Three protons and eight neutrons in the 0g9/2 shell with an attraction in J = 2 pairs alone: bounds on the lowest I = 1/2, T = 5/2 level

Three protons and eight neutrons occupy one j = 9/2 orbit, a finite basis of 20 states. In MeV,
H = −n₂,
where n_J counts the pairs of angular momentum J = 0, …, 9 (isospin 1 for even J, 0 for odd). The lowest level thus has as many J = 2 pairs as its quantum numbers permit. Bound E, the lowest of the eight levels with total spin I = 1/2 and isospin T = 5/2.

Bounds are rounded outwards (lower ones down, upper ones up), and the certificate's collected terms down. Gaps and percentages come from the printed numbers.

⟨H⟩ depends only on the mean n_J ≥ 0, so minimizing it under any conditions that every state obeys bounds E from below. There are 11·10/2 = 55 pairs, so E ≥ 55·(−1) = −55. Written as a sum over pairs, T² fixes Y = n₀ + n₂ + n₄ + n₆ + n₈ at T(T + 1)/2 + 3·11·9/8 = 83/2. Likewise I² fixes X = 2 n₁ + 6 n₂ + 12 n₃ + 20 n₄ + 30 n₅ + 42 n₆ + 56 n₇ + 72 n₈ + 90 n₉ at I(I + 1) + 11·9·j(j + 1) = 3/4 + 9801/4 = 2451. These sum rules give −26.55, at n₂ = 292/11, n₈ = 329/22 and n₉ = 27/2.

The square of the rank-k multipole operator (k = 2, …, 9) can't be negative. Recoupled into pairs, it is G_k = 11 + 2 Σ R_k(J) n_J ≥ 0, with R_k(J) = −10(−1)^J{9/2 9/2 J; 9/2 9/2 k} (a 6j symbol). The isovector one (k ≥ 1) is G′_k = 33 + 2 (Σ_(J even) − 3 Σ_(J odd)) R_k(J) n_J ≥ 0. The nine holes form pairs too. In a channel of w = 2J + 1 (singlet) or 3(2J + 1) (triplet) states, reordering the operators counts h_J = n_J + w(1 − 2·11/20) ≥ 0 of them, so n₀ ≥ 3/10, n₁ ≥ 3/10, n₂ ≥ 3/2, n₃ ≥ 7/10, n₄ ≥ 27/10, n₅ ≥ 11/10, n₆ ≥ 39/10, n₇ ≥ 3/2, n₈ ≥ 51/10 and n₉ ≥ 19/10. The SO(5) quasi-spin Casimir gives n₀ = [(11 − v)(15 − v)/4 + t(t + 1) − 35/4]/10 at seniority v and reduced isospin t. State counting allows (v, t) = (3, 1/2), (5, 5/2), (5, 3/2) and (5, 1/2), with n₀ = 8/5, 3/2, 1 and 7/10, so 7/10 ≤ n₀ ≤ 8/5.

Of these 29 inequalities the minimum violates 13. Each step imposes the violated one that raises the bound most. Only the closest runners-up are named, and bounds come from the unrounded minima.
1. G₉ = 11 − (92378 n₀ − 75582 n₁ + 50388 n₂ − 27132 n₃ + 11628 n₄ − 3876 n₅ + 969 n₆ − 171 n₇ + 19 n₈ − n₉)/46189 is −18.0 there. Imposing G₉ ≥ 0 gives E ≥ −18.80, at n₁ ≈ 5.81, n₂ ≈ 18.79, n₈ ≈ 22.71 and n₉ ≈ 7.69. In its place, G′₁ (which was −66) would give −20.33, G₆ (which was −17) would give −20.43 and G₃ (which was −14) would give −21.27.
2. G₃ = 11 − (6006 n₀ + 4550 n₁ + 2093 n₂ − 555 n₃ − 2429 n₄ − 2709 n₅ − 1120 n₆ + 1568 n₇ + 2940 n₈ − 1764 n₉)/3003 is −28.6 there. Imposing G₃ ≥ 0 gives E ≥ −14.35, at n₁ ≈ 3.07, n₂ ≈ 14.34, n₆ ≈ 17.83, n₈ ≈ 9.32 and n₉ ≈ 10.43. In its place, G′₉ (which was −16) would give −15.12, G₆ (which was −9.3) would give −15.24 and n₄ ≥ 27/10 would give −17.38.
3. G₆ = 11 + (858 n₀ + 130 n₁ − 416 n₂ − 160 n₃ + 328 n₄ + 104 n₅ − 365 n₆ + 247 n₇ − 75 n₈ + 9 n₉)/429 is −18.6 there. Imposing G₆ ≥ 0 gives E ≥ −12.40, at n₁ ≈ 3.07, n₂ ≈ 12.40, n₄ ≈ 9.43, n₆ ≈ 5.77, n₈ ≈ 13.90 and n₉ ≈ 10.43. In its place, n₀ ≥ 7/10 would give −13.13.
4. Imposing n₀ ≥ 7/10 gives E ≥ −11.38, at n₀ = 7/10, n₁ ≈ 3.12, n₂ ≈ 11.38, n₄ ≈ 8.45, n₆ ≈ 7.88, n₈ ≈ 13.09 and n₉ ≈ 10.38. In its place, G₈ (which was −5.6) would give −11.53.
5. G′₁ = 33 − (198 n₀ − 570 n₁ + 174 n₂ − 450 n₃ + 118 n₄ − 234 n₅ + 30 n₆ + 78 n₇ − 90 n₈ + 486 n₉)/99 is −22 there. Imposing G′₁ ≥ 0 gives E ≥ −10.58, at n₀ = 7/10, n₁ ≈ 2.17, n₂ ≈ 10.57, n₄ ≈ 7.01, n₅ ≈ 3.65, n₆ ≈ 7.63, n₈ ≈ 15.59 and n₉ ≈ 7.67. In its place, G′₂ (which was −13) would give −10.80.
6. Imposing n₇ ≥ 3/2 gives E ≥ −10.15, at n₀ = 7/10, n₁ ≈ 1.90, n₂ ≈ 10.15, n₄ ≈ 6.84, n₅ ≈ 3.20, n₆ ≈ 8.86, n₇ = 3/2, n₈ ≈ 14.95 and n₉ ≈ 6.90. In its place, n₃ ≥ 7/10 would give −10.53.
7. Imposing n₃ ≥ 7/10 gives E ≥ −10.10, at n₀ = 7/10, n₁ ≈ 1.68, n₂ ≈ 10.10, n₃ = 7/10, n₄ ≈ 7.08, n₅ ≈ 2.62, n₆ ≈ 8.55, n₇ = 3/2, n₈ ≈ 15.07 and n₉ ≈ 7.00.
Now all 29 hold. For a certificate, subtract the conditions with rounded multipliers, collect terms, and give all 55 pairs the lowest coefficient:
H ≥ H − 0.40896 G₉ − 0.23961 G₃ − 0.10484 G₆ − 1.4216 (n₀ − 7/10) − 0.036756 G′₁ − 0.28152 h₇ − 0.070357 h₃ − 0.30227 (Y − 83/2) − 0.0066707 (X − 2451)
≥ 20.8602 − 0.5629 n₀ − 0.5629 n₁ − 0.5629 n₂ − 0.5629 n₃ − 0.5629 n₄ − 0.5629 n₅ − 0.5629 n₆ − 0.5629 n₇ − 0.5629 n₈ − 0.5629 n₉
≥ 20.8602 − 55·0.5629 ≥ −10.10.
Leaving out one group at a time, the linear program falls to −14.72 without the odd-rank G_k, to −11.01 without the even-rank G_k, to −10.67 without seniority, to −10.58 without the hole pairs and to −10.40 without the G′_k.

Trial states in this sector bound E from above. One of greatest G₂, with n_J ≈ 1.09, 1.00, 5.61, 1.79, 9.17, 2.77, 11.23, 2.80, 14.40, 5.13, gives E ≤ −5.60. The best I = 1/2, T = 5/2 vector in 356 determinants (0.2 s), with n_J ≈ 0.89, 0.80, 6.19, 1.78, 8.18, 2.53, 12.19, 3.77, 14.05, 4.63, gives E ≤ −6.19. The best vector's excess of 3.91 MeV over −10.10 comes from the certificate's terms (multiplier times value in the unrounded state), led by 0.40896·2.73 for G₉ (29%), 0.23961·4.46 for G₃ (27%), 0.28152·2.27 for h₇ (16%), 0.036756·12.6 for G′₁ (12%) and 0.10484·2.64 for G₆ (7%).

For O of the form a†a†a† (T1) or a†a†a (T2), the three-body terms of O†O + OO† ≥ 0 cancel, which leaves 49 matrix conditions on the n_J, of size ≤ 10. Step 7 violates 22, above all T2 at rank 11/2 and isospin 1/2. That one implies −18 n₀ + 64 n₁ − 37 n₂ + 143 n₃ − 7 n₄ + 50 n₅ − 2 n₆ + 21 n₇ + 16 n₈ − 51 n₉ ≥ 0, where step 7 has −199, and this cut alone gives −9.87. With all 49, a minimum (uncertified) has n_J ≈ 0.70, 1.12, 8.06, 1.55, 7.83, 2.71, 9.66, 2.64, 15.24, 5.47.
conditions | E ≥ | gap | time
sum rules | −26.55 | 1289% | <1 ms
linear program | −10.10 | 247% | 2 ms
+ T1 | −9.71 | 223% | 20 ms
+ T2 | −8.06 | 118% | 50 ms
Gaps to the upper bound are shares of the 1.58 MeV of binding below −4.61, the mean energy of all T = 5/2 states. So −8.06 ≤ E ≤ −6.19 MeV, with the lower bound from the T2 row, whose own certificate isn't printed.

Adding ⟨H⟩ ≤ −6.19 and extremizing each n_J encloses its mean in the true lowest state.
J | linear program | + T1, T2
0 | 0.70 to 1.60 | 0.70 to 1.60
1 | 0.30 to 3.26 | 0.30 to 2.23
2 | 6.19 to 10.10 | 6.19 to 8.06
3 | 0.70 to 5.73 | 0.70 to 3.67
4 | 3.70 to 12.54 | 6.56 to 10.16
5 | 1.10 to 7.57 | 1.15 to 5.26
6 | 5.29 to 17.58 | 8.73 to 14.04
7 | 1.50 to 9.30 | 1.76 to 6.59
8 | 10.53 to 19.06 | 12.83 to 16.87
9 | 1.90 to 7.48 | 2.27 to 6.13
An average state of this isospin has n₂ = 83/18, so the lowest one has at least 1.3 times as many J = 2 pairs.